¹¹⁸Ce in the d5/2–g7/2 shell model with a quadrupole force

¹¹⁸Ce is modelled as eight protons and ten neutrons outside an inert ¹⁰⁰Sn core, in the finite basis of the orbits 1d5/2 and 0g7/2 at ε = 0 and 0.2 MeV. They interact only through the force −0.04 MeV·(r₁r₂/b²)² P₂(cos θ₁₂) between distinct nucleons, for oscillator orbitals of length b. Bound the ground-state energy E, the lowest of 219,177 levels.

Bounds are rounded outwards (lower ones down, upper ones up). Gaps come from the printed numbers, and each set of other percentages is rounded to sum to 100%, counting any unlisted rest.

Diagonal elements of the interaction V, in MeV:
d5/2–d5/2, J = 0…5: −0.277, −0.182, −0.028, 0.115, 0.138, −0.099
d5/2–g7/2, J = 1…6: −0.250, −0.107, 0.021, 0.152, 0.114, −0.127 (T = 0) and −0.244, −0.123, 0.045, 0.125, 0.129, −0.104 (T = 1)
g7/2–g7/2, J = 0…7: −0.288, −0.233, −0.134, −0.014, 0.096, 0.151, 0.096, −0.134
Between J = 0 pairs in d5/2, g7/2, V ≈ [−0.277, −0.024; −0.024, −0.288].

Average over all determinants of protons (d5/2)⁶ (g7/2)², neutrons (d5/2)⁶ (g7/2)⁴. Pair counts times means of the unrounded V, isospin 0 then 1, are 21·(−0.03951) + 45·0.05531 for d5/2–d5/2, 18·(−0.00343) + 54·0.00343 for d5/2–g7/2 and 4.5·(−0.03201) + 10.5·0.04116 for g7/2–g7/2. With Σε = 1.2, this centroid gives E ≤ 3.28.

H is the sum over 153 pairs of V + (ε₁ + ε₂)/17, whose lowest eigenvalues, with their (J, T), are at least −0.296 (0, 1), −0.292 (1, 0), −0.247 (0, 1), −0.233 (1, 1), −0.217 (1, 0), −0.198 (2, 1), −0.123 (1, 0) and −0.119 (5, 0). So E ≥ 153·(−0.296) ≥ −45.29. By Yang's bound one pair state holds at most 18·12/(2·28) = 27/7 pairs, so filling the multiplets gives E ≥ (81/7)·(−0.296) + (81/7)·(−0.292) + (81/7)·(−0.247) + (243/7)·(−0.233) + (81/7)·(−0.217) + (405/7)·(−0.198) + (81/7)·(−0.123) + (18/7)·(−0.119) ≥ −33.45.

Minimizing ⟨H⟩ over two-body density matrices that obey necessary conditions gives a lower bound. Coupled to good angular momentum, the matrix has 43 entries, with ⟨T²⟩ ≥ 2. D, Q and G require ⟨O†O⟩ ≥ 0 for O = aa, a†a† and a†a, and T1 and T2 require ⟨O†O + OO†⟩ ≥ 0 for a†a†a† and a†a†a, in blocks labelled by the rank and isospin of O. Where a row's optimum clearly violates a block not yet imposed, one is named. The last row gives up isospin averaging, to fix exactly Z = 8 valence protons.
conditions | blocks, largest size | E ≥ | gap | violated eigenvalue | time
D | 14, 3 | −45.15 | 1096% | G(1, 0): −15 | 20 ms
DQ | 28, 3 | −10.90 | 250% | G(1, 0): −4.0 | 40 ms
DG | 30, 4 | −5.04 | 105% | Q(4, 1): −0.18 | 60 ms
DQG | 44, 4 | −2.84 | 51% | T2(7/2, 1/2): −0.24 | 80 ms
+T1 | 63, 17 | −2.80 | 50% | T2(7/2, 1/2): −0.21 | 0.2 s
+T2 | 84, 49 | −1.39 | 15% | – | 0.7 s
+sharp Z | 88, 97 | −1.17 | 9.9% | – | 5 s
From above, Hartree–Fock (0.2 s) gives −0.25 and diagonalization (219,177 states, 35 s) gives −0.77. So −1.17 ≤ E ≤ −0.77 MeV, with the lower bound from the +sharp Z row, whose own certificate isn't printed. Gaps to that upper bound are shares of 4.05 MeV, the trial state's gain below the centroid.

In the trial state, the DQG certificate's squares make up its gap of 2.07 MeV (G 74%, Q 26%). Of its 16 G blocks, these matter most. Listed, from unrounded values, are the lowest eigenvalue at the DQ optimum, the MeV lost if the block is dropped, its squares' value in the trial state, and the main transitions in its leading square (where that is well determined).
block | eigenvalue | loss | value | transitions
(3, 0) | −4.00 | 1.2 | 0.34 | 54% g7/2→g7/2, 28% d5/2→d5/2, 9% d5/2→g7/2
(1, 0) | −4.00 | 1.2 | 0.11 | 55% g7/2→g7/2, 42% d5/2→d5/2
(1, 1) | −1.00 | 0.85 | 0.48 | 65% g7/2→d5/2, 20% g7/2→g7/2, 8% d5/2→d5/2
(2, 0) | −2.27 | 0.18 | 0.10 | 29% g7/2→g7/2, 28% d5/2→g7/2, 28% g7/2→d5/2
(2, 1) | −0.55 | 0.094 | 0.29 | 36% g7/2→g7/2, 29% d5/2→g7/2, 28% g7/2→d5/2
(0, 1) | 0.67 | 0.079 | 0.05 | 63% d5/2→d5/2, 37% g7/2→g7/2
(0, 0) | 2.16 | 0.066 | 0.02 | –
(5, 0) | −4.00 | 0.033 | 0.09 | 82% d5/2→d5/2, 6% g7/2→g7/2, 6% d5/2→g7/2

The orbits' occupations (uncertified), and the number of pairs in the fullest J = 0 isotriplet, with I the total spin:
optimum | d5/2 | g7/2 | pairs | ⟨I²⟩
DQ | 10.00 | 8.00 | 45.41 | −1148.0
DQG | 7.71 | 10.29 | 2.65 | 0.01
+T1 | 7.71 | 10.29 | 3.08 | 0.0
+T2 | 8.00 | 10.00 | 2.11 | 1.6
Hartree–Fock | 8.30 | 9.70 | 2.01 | 29.0
diagonalization | 8.28 | 9.72 | 2.29 | 0

With ⟨H⟩ ≤ −0.77 added, the last rung proves that the lowest state has, on average, 6.84 to 9.41 nucleons in d5/2 and 8.59 to 11.16 in g7/2. So d5/2 holds at least 2.59 fewer than the 12 of simple filling.